Three charged spinless bosons on a sphere around a monopole

Three charged spinless bosons move on a continuous sphere of radius R = 2 bohr, pierced evenly by three flux quanta (all Landau levels, no Zeeman term). In units of R and ħ²/mR², and with kinetic momenta π, H = Σ½πᵢ² + ΣV over three pairs, with V = 2/r along the chord r. E is the lowest level with L = 5/2.

Bounds are rounded outwards (lower ones down, upper ones up). Gaps come from the printed numbers.

Shells l = 3/2, 5/2, 7/2, 9/2, … have energies 0.75, 3.25, 6.75, 11.25, … This symmetry first occurs in the configuration (3/2)³, and has 1, 2, 2, 2, 1, 4, 1, … multiplets at kinetic energies 2.25, 4.75, 7.25, 8.25, 9.75, 10.75, 12.75, … So r ≤ 2 gives E ≥ 2.25 + 3 × 1 = 5.25.

In Legendre polynomials 1/r = ΣPₖ and r = 4/3 − (4/5)P₁ − (4/21)P₂ − (4/45)P₃ − … By exchange symmetry and angular momentum J, that state and the first of some other symmetries have these numbers of pairs.
pair | J | ⟨1/r⟩ = ⟨P₀⟩ + ⟨P₁⟩ + … | ⟨r⟩ | L = 5/2 | L = 3/2 | L = 9/2
(3/2)², symmetric | 1 | 1 − 11/25 + 1/25 + 3/175 = 108/175 | 176/105 | 8/5 | 21/10 | 0
(3/2)², symmetric | 3 | 1 + 9/25 + 1/25 + 1/1225 = 1716/1225 | 2288/2205 | 7/5 | 9/10 | 3
For L = 5/2, first order is 2.25 + 2 × (0.98743 + 1.96114), so E ≤ 8.148. Bazley's V ≥ Π(ΠV⁻¹Π)⁻¹Π, with Π projecting on this configuration, puts 1/⟨r⟩ for ⟨1/r⟩, giving 2.25 + 2 × (0.95455 + 1.34921) ≈ 6.858, but the untouched levels start at 4.75, so only that much is proved.

Projecting V + c on all products under a kinetic cut leaves the others above cut − 3c. For example 1/(V + 13.1) ≈ 0.0670 − 0.00694P₁ − 0.00554P₂ − 0.00458P₃ − … Against Rayleigh–Ritz there, relative to the Coulomb shift 5.07:
cut | multiplets | c | lower | upper | gap | time
8.25 | 5 | 0.3 | 7.168 | 7.434 | 5.2% | 10 ms
13.25 | 13 | 1.9 | 7.232 | 7.355 | 2.4% | 30 ms
20.75 | 32 | 4.4 | 7.263 | 7.330 | 1.3% | 60 ms
30.25 | 65 | 7.6 | 7.276 | 7.321 | 0.89% | 0.18 s
46.75 | 136 | 13.1 | 7.285 | 7.317 | 0.63% | 1.3 s
At the last cut c = 0 would give 7.264. Altogether 7.285 ≤ E ≤ 7.317. In the trial state's main configurations, the projected (and trial) state has weight 0.867 (0.856) in (3/2)³, 0.094 (0.100) in (3/2)²(5/2), 0.029 (0.033) in (3/2)(5/2)², 0.004 (0.005) in (3/2)²(7/2) and 0.003 (0.004) in (3/2)(5/2)(7/2), and its pairs average P₁ ≈ −0.208 (−0.211), P₂ ≈ 0.002 (−0.002) and P₃ ≈ −0.024 (−0.025).

The same method encloses those other symmetries' lowest levels.
symmetry | first in | first order | lowest level | against E
L = 3/2 | (3/2)³ | 2.25 + 2 × (1.29600 + 1.26073) ≈ 7.363 | [6.746, 6.765] | 0.520 to 0.571 below
L = 9/2 | (3/2)³ | 2.25 + 2 × (4.20245) ≈ 10.655 | [8.393, 8.446] | 1.076 to 1.161 above